Local energies of the spin-1 Ising bond-alternating chain with a field along x

Each cell n ∈ ℤ has spins aₙ and bₙ of length 1 (ħ = 1), and

H = Σₙ [aᶻₙbᶻₙ + 0.5 bᶻₙaᶻₙ₊₁ − aˣₙ − bˣₙ].

Bound the ground-state energy per cell, e, by Barta's inequality with Jastrow functions.

Bounds are rounded outwards (lower ones down, upper ones and ⟨H⟩ up), but a fraction's decimal after ≈ is rounded to the nearest. Gaps come from the printed bounds.

No off-diagonal element in the z basis is positive. The ground state is then nonnegative, so for any ψ > 0, e is an average of the local energy Hψ/ψ per cell over configurations, and at least its minimum. For spins of length s and z component m, put ψ = φ Π √binomial(2s, s + m). A step from m to m ± 1 then contributes s ∓ m in place of a square root. A pattern lists the sites in the order a₁, b₁, a₂, … and repeats. In patterns, +, 0 and − are m = 1, 0 and −1.

For φ = 1 the local energy is −0.5 on ++, −2 on +0, −3.5 on +−, −1.25 on +++0, −2.75 on +0+− and −2.5 on +−00, and a search of all patterns finds nothing lower than −3.5.

For φ = Πₙ u^((aᶻₙ)² + (bᶻₙ)²), lowering aᶻₙ multiplies φ by u^(−2aᶻₙ + 1); lowering bᶻₙ, by u^(−2bᶻₙ + 1) (with the values before the move).

pattern | local energy | at u = 7/5
++ | 1.5 − 2u⁻¹ | 0.0714
+0 | −u⁻¹ − u | −2.1143
+− | −1.5 − 2u⁻¹ | −2.9286
00 | −2u | −2.8000
+−00 | −0.5 − u⁻¹ − u | −2.6143

Each piece of the local energy depends on at most two consecutive spins, so a configuration is a path through overlapping words, and the lowest is a cycle. The table shows a few, including the lowest from a search of them all, the pattern +−, so e ≥ −41/14 ≈ −2.9286.

For φ = Πₙ u^((aᶻₙ)² + (bᶻₙ)²) v^(aᶻₙbᶻₙ) w^(bᶻₙaᶻₙ₊₁), lowering aᶻₙ multiplies φ by u^(−2aᶻₙ + 1) v^(−bᶻₙ) w^(−bᶻₙ₋₁); lowering bᶻₙ, by u^(−2bᶻₙ + 1) v^(−aᶻₙ) w^(−aᶻₙ₊₁).

pattern | local energy | at u = 7/6, v = 2/3, w = 3/4
++ | 1.5 − 2u⁻¹v⁻¹w⁻¹ | −1.9286
+0 | −u⁻¹ − 0.5(uv⁻¹w⁻¹ + uvw) | −2.3155
+− | −1.5 − 2u⁻¹vw | −2.3571
00 | −2u | −2.3333

With words of three spins, the search finds no cycle below the pattern +−, so e ≥ −33/14 ≈ −2.3571.

A matrix-product state of bond dimension 32 gives e ≤ −2.210. Each row below optimizes one factor for every product of z components of its type and of even degree. Distances count places in the order above. The factors printed above were simplified, so a row of the same type can do better. A gap is the distance to −2.210 as a fraction of |e| ≈ 2.210.

products | factors | e ≥ | gap | some lowest patterns | ⟨H⟩ in ψ | time
one site | 2 | −2.88601 | 31% | 00, −+ | −1.872 | 0.01 s
pairs, distance ≤ 1 | 4 | −2.337 | 5.7% | +0, +−, 0+ | −2.179 | 0.03 s
pairs, distance ≤ 2 | 6 | −2.299 | 4.0% | +−, 00, −+ | −2.192 | 0.02 s
pairs, distance ≤ 3 | 8 | −2.290 | 3.6% | +0+−, +−−+, 0+−+ | −2.197 | 0.1 s
pairs, distance ≤ 4 | 10 | −2.274 | 2.9% | +0+−0−, 0+−+00−+−0, 0+−+−0−+−+ | not computed | 0.6 s
degree ≤ 4, distance ≤ 1 | 6 | −2.329 | 5.4% | ++, +0, +− | −2.187 | 0.02 s
degree ≤ 4, distance ≤ 2 | 16 | −2.260 | 2.3% | +−, 00, +−00 | −2.2037 | 0.06 s

So local energies and that state give −2.260 ≤ e ≤ −2.210. The lower bound comes from the optimized factors of the row “degree ≤ 4, distance ≤ 2”, by a separate certificate that is not printed. For comparison, locally translation-invariant density matrices on four spins give e ≥ −2.237 (0.09 s), a gap of 0.027, which is 1.9 times narrower than the 0.050 of local energies. Altogether, with those density matrices, −2.237 ≤ e ≤ −2.210.